A ±J spin glass on the square-octagon lattice, repeating every 36 sites

The infinite square-octagon lattice consists of the integer points (x, y) with exactly one coordinate divisible by 3, with metric R² = x² + y². Spins σ = ±1 have H = −Σ J σσ′, with bonds on the pairs at R² = 1 and those at 2. The couplings have periods (9,0) and (0,9). A cell's sites are a (1,0), b (2,0), c (4,0), d (5,0), e (7,0), f (8,0), g (0,1), h (3,1), i (6,1), j (0,2), k (3,2), l (6,2), m (1,3), n (2,3), o (4,3), p (5,3), q (7,3), r (8,3), s (0,4), t (3,4), u (6,4), v (0,5), w (3,5), x (6,5), y (1,6), z (2,6), A (4,6), B (5,6), C (7,6), D (8,6), F (0,7), G (3,7), K (6,7), L (0,8), M (3,8), N (6,8). Two letters name a bond, which may cross into the next cell. Unless listed, J = 1.

Sample 1: J = −1 on bh, ef, fL, hk, il, jr, ko, lq, mn, ms, nt, ot, pu, qr, tw, vy, vD, xB, yF, AB, CD, FL.
Sample 2: J = −1 on bh, ch, ef, ei, gj, hk, il, nt, ot, pu, yz, AB, AG, BK, DF, FL, GM, KN.
Sample 3: J = −1 on ch, dN, ux, yz, CK.
Sample 4: J = −1 on bM, cd, fg, hk, lq, qu, rs, wA, AG.

Bound each sample's ground-state energy per cell, E₀, over all configurations of the infinite lattice.

Per cell, E = −S + 2W, where S is the sum of the strengths |J|, and W is that sum over the broken (positive) terms. A loop with a negative product of J is frustrated: it must break a bond. If such loops are weighted so that those through each term add to at most its strength, their total weight is at most W. Those tried here repeat no letter, and loops must close in the infinite lattice.

Sample 1 has S = 54. Its shortest candidates have 4 terms (agfL, bhcM, knto, vyFD, xBKC), and the best weights give W ≥ 5. Breaking ag, bh, kn, vy, xB in every cell would pay for these, but gives cdNKBAGM no break. Allowing up to 8 terms (12 candidates) gives 6.
The certificate puts weight 1/2 on agfL, bhcM, knto, vyFD, xBKC, abhknmjg, cdNKBAGM, cdilpokh, efgjrqli, mntwzyvs, opuxBAwt, qrsvDCxu. So E₀ ≥ −54 + 2·6 = −42.
Setting σ = +1 only on f, k, l, n, p, r, s, t, v, B, D, F breaks bh, fg, nt, op, vD, BK, so W = 6 and E₀ = −42. The shortest loops proved 83% of W.

Sample 2 has S = 54. Its shortest candidates have 4 terms (dieN, lpuq, vyFD, wzGA, xBKC), and the best weights give W ≥ 5. Breaking di, lp, vy, wz, xB in every cell would pay for these, but gives abMGzyFL no break. Allowing up to 8 terms (10 candidates) gives 6.
The certificate puts weight 1 on dieN, lpuq, vyFD, wzGA, xBKC, abhknmjg. So E₀ ≥ −54 + 2·6 = −42.
Setting σ = −1 only on a, b, c, d, f, g, i, t, w, z, A, C, D, K, L, M breaks dN, hk, pu, vD, xC, zG, so W = 6 and E₀ = −42. The shortest loops proved 83% of W.

Sample 3 has S = 54. Its shortest candidates have 4 terms (bhcM, dieN, xBKC), and the best weights give W ≥ 3. Breaking bh, di, xB in every cell would pay for these, but gives abMGzyFL no break. Allowing up to 8 terms (10 candidates) gives 5.
The certificate puts weight 1/2 on bhcM, dieN, xBKC, abMGzyFL, cdNKBAGM, cdilpokh, efLFDCKN, mntwzyvs, opuxBAwt, qrsvDCxu. So E₀ ≥ −54 + 2·5 = −44.
Setting σ = +1 on the whole cell breaks ch, dN, ux, yz, CK, so W = 5 and E₀ = −44. The shortest loops proved 60% of W.

Sample 4 has S = 54. Its shortest candidates have 4 terms (agfL, bhcM, jmsr), and the best weights give W ≥ 3. Breaking ag, bh, jm in every cell would pay for these, but gives abMGzyFL no break. Allowing up to 8 terms (6 candidates) gives 4.
The certificate puts weight 1 on agfL, bhcM, jmsr, opuxBAwt. So E₀ ≥ −54 + 2·4 = −46.
Setting σ = +1 only on a, b, c, g, h, j, q, r, A breaks aL, cM, jm, AB, so W = 4 and E₀ = −46. The shortest loops proved 75% of W.

All this took 0.5 s, with the cell's loops already listed.